Sums of squares for a spin-½ chain with XXZ, XX and X terms

Each site n ∈ ℤ has a spin ½, with Pauli matrices Xₙ, Yₙ, Zₙ, and

H = Σₙ [−XₙXₙ₊₁Zₙ₊₂ − 0.5 XₙXₙ₊₁ − Xₙ].

Bound the ground-state energy per site, e, by writing H as a constant plus squares.

Bounds are rounded outwards (lower ones down, upper ones up). Gaps come from the printed numbers.

Term by term, e ≥ −2.5. Anticommuting terms do better, with a term shared among its translates where that helps: (−0.5X₁X₂Z₃ − 0.5X₂X₃Z₄ − 0.5X₃X₄)² = 0.75, which leaves −X₁, so e ≥ −1 − √0.75 ≥ −1.867.

A square A†A has a nonnegative mean, and a Pauli string's lies in [−1, 1]. Write ≃ for equality once summed over translates.
A = 1 − X₁ − X₂ + X₁X₂ has A†A = 4 − 4X₁ − 4X₂ + 4X₁X₂ ≃ 4 − 8X₁ + 4X₁X₂.
B = 5 − 4X₃X₄ − 2X₁X₂Z₃ − 2X₂X₃Z₄ has B†B = 49 − 40X₃X₄ − 20X₁X₂Z₃ − 20X₂X₃Z₄ ≃ 49 − 40X₁X₂ − 40X₁X₂Z₃.
The summand of H is then ≃ 0.125 A†A + 0.025 B†B − 1.725, so e ≥ −1.725.

Matrix-product states of bond dimension χ give e ≤ −1.6970 (χ = 2), −1.701062 (χ = 4) and −1.701065 (χ = 8 to 32). From its unrounded means, the best has ⟨A†A⟩ = 0.00033 and ⟨B†B⟩ = 0.956. With their weights these contribute 0.00004 + 0.0239 = 0.02394, which up to rounding is its excess over −1.725. The best product state found has −1.683599, which puts the correlation energy at about 0.017466. Gaps to −1.701065 below are fractions of that.

A semidefinite program finds the best squares built from all strings, of limited length, in a window of sites, with leftover terms of H bounded by their size:

most factors | most sites spanned | window | strings | e ≥ | gap | time
1 | 1 | 4 | 13 | −2.5 | 46× | 0.02 s
1 | 1 | 12 | 37 | −2.5 | 46× | 0.03 s
2 | 2 | 4 | 40 | −1.716 | 86% | 0.04 s
2 | 2 | 10 | 112 | −1.7032 | 12% | 0.5 s
2 | 3 | 6 | 100 | −1.70145 | 2.2% | 0.3 s
3 | 3 | 4 | 112 | −1.716 | 86% | 0.2 s
3 | 3 | 6 | 208 | −1.70139 | 1.9% | 4 s
2 | 3 | 10 | 184 | −1.701107 | 0.24% | 3 s

So −1.701107 ≤ e ≤ −1.701065. The lower bound comes from the row (2, 3, 10), by a separate certificate that is not printed. The row (2, 3, 6) falls from −1.70145 to −1.70154 when the squares may not use XₙYₙ₊₂ anywhere, −1.70151 without XₙYₙ₊₁, −1.70151 without XₙZₙ₊₁, −1.70150 without XₙZₙ₊₂, −1.70148 without Zₙ, −1.70148 without Yₙ, −1.70148 without Xₙ and −1.70147 without XₙXₙ₊₁. Other strings, which it uses no more than these, were not tested.

uncertified mean | best row's optimum | trial state
XₙXₙ₊₁Zₙ₊₂ | 0.338 | 0.338
XₙXₙ₊₁ | 0.863 | 0.863
Xₙ | 0.932 | 0.932